A one-dimensional cluster A₂BC with contact forces

The real line holds two bosons A of mass 3, one particle B of mass 1 and a fixed centre C. H = Σpᵢ²/2mᵢ + Σgᵢⱼδ(xᵢ − xⱼ) over six pairs (ħ = 1), where g(AA) = −1, g(AB) = 1, g(AC) = −2 and g(BC) = −2. Is A₂BC stable, and where is the bottom E of its spectrum?

Decimal bounds are rounded outwards (lower ones down, upper ones up). Percentages come from the printed bounds.

A pair of reduced mass μ has the cusp exp(−κ|x|), with κ = −μg: κ(AA) = 1 × 3/2 = 3/2, κ(AB) = −1 × 3/4 = −3/4, κ(AC) = 2 × 3 = 6 and κ(BC) = 2 × 1 = 2. So A₂ is bound at −½ × 3/2 × 1 = −3/4, AC is bound at −½ × 6 × 2 = −6 and BC is bound at −½ × 2 × 2 = −2.

Share each particle's kinetic energy equally among its attractive pairs (two for A, one for B), which then have reduced masses μ(AA) = 3, μ(AC) = 6 and μ(BC) = 1. Dropping the AB repulsion leaves E ≥ −Σμg²/2 = −55/2 = −27.5000.

Barta: E is at least the least Hψ/ψ of any positive ψ. The product ψ of the six cusps cancels every δ, and decays in each gap at the rate a = Σκ of the pairs spanning it. With vᵢ = −∂ᵢ ln ψ/mᵢ, the six orderings up to reflection have
ordering | a | v | Hψ/ψ = −Σ½mv² | probability, rounded to sum to 1
AABC | 27/4, 21/2, 14 | −9/4, −5/4, −7/2, 0 | −243/32 − 75/32 − 49/8 = −257/16 | 0.0121
AACB | 27/4, 21/2, 1/2 | −9/4, −5/4, 0, 1/2 | −243/32 − 75/32 − 1/8 = −161/16 | 0.3394
ABAC | 27/4, 35/4, 14 | −9/4, −2, −7/4, 0 | −243/32 − 2 − 147/32 = −227/16 | 0.0146
ABCA | 27/4, 35/4, 27/4 | −9/4, −2, 0, 9/4 | −243/32 − 2 − 243/32 = −275/16 | 0.0302
ACAB | 27/4, 35/4, 1/2 | −9/4, 0, 11/4, 1/2 | −243/32 − 363/32 − 1/8 = −305/16 | 0.4073
BAAC | 1/2, 35/4, 14 | −1/2, −11/4, −7/4, 0 | −1/8 − 363/32 − 147/32 = −257/16 | 0.1964
The least value, in ACAB, proves E ≥ −305/16 = −19.0625. The probabilities go as 1/Πa, and averaging with their unrounded values gives E ≤ −226499/14848 ≤ −15.2545.

The v need not be a gradient. Squaring ∂ᵢ + mᵢvᵢ proves E ≥ −max Σ½mv² whenever the separation speeds of two neighbours, before and after their exchange, add up to at least −2g: 2 for AA, −2 for AB, 4 for AC and 4 for BC. The centre C keeps v = 0. The optimum rounds to this, with v reversed and negated in mirror images.
ordering | v | Σ½mv²
AABC | −2.21, −1.21, −3.5, 0 | 15.6473
AACB | −2.72, −1.72, 0, 0.5 | 15.6602
ABAC | −2.45, −2.04, −1.75, 0 | 15.6783
ABCA | −2, −2, 0, 2.25 | 15.59375
ACAB | −2.28, 0, 2.28, 0.28 | 15.6344
BAAC | −0.31, −2.72, −1.72, 0 | 15.58325
In ACAB, for instance, AC has 2.28 + 1.72 = 4 with CAAB, CA has 2.28 + 1.72 = 4 with AACB and AB has −2 + 0 = −2 with ACBA. Hence E ≥ −15.6783.

For an upper bound, let the rate in a gap depend freely on the two groups that it separates: a = 7.2 for A–ABC, 0.17 for B–A₂C, 12.9 for C–A₂B, 12.2 for A₂–BC and 7.6 for AB–AC.
ordering | probability, rounded to sum to 1 | v | Σ½mv² | contacts Σga
AABC | 0.0037 | −2.4, −5/3, −0.7, 0 | 13.05 | −7.2 + 12.2 − 25.8 = −20.8
AACB | 0.2799 | −2.4, −5/3, 0, 0.17 | 12.82 | −7.2 − 24.4 − 0.34 = −31.94
ABAC | 0.0059 | −2.4, −0.4, −53/30, 0 | 13.40 | 7.2 + 7.6 − 25.8 = −11
ABCA | 0.0106 | −2.4, −0.4, 0, 2.4 | 17.36 | 7.2 − 15.2 − 14.4 = −22.4
ACAB | 0.4492 | −2.4, 0, 743/300, 0.17 | 17.86 | −14.4 − 15.2 + 0.17 = −29.43
BAAC | 0.2507 | −0.17, −743/300, −53/30, 0 | 13.90 | 0.17 − 7.6 − 25.8 = −33.23
The unrounded entries give E ≤ −15.4649, and sums of 3, 8 and 24 such functions, with identical particles told apart and then symmetrized, give −15.4797, −15.5312 and −15.5432 (1.4 s).

Against E ≤ −15.5432, relative gaps are 77% for shared kinetic energy, 23% for Barta and 0.55% for the unrounded v, whose bound is −15.6286 (20 ms). Dropping the AB repulsion lowers that to −17.561.

The same bound on the fragments gives thresholds of at least −15.5649 for B + A₂C, at least −6.8040 for A + ABC, −6 for AB + AC, −11/4 for A₂ + BC and at least −0.7501 for C + A₂B. The upper bound is not below the value for B + A₂C, so stability is left open.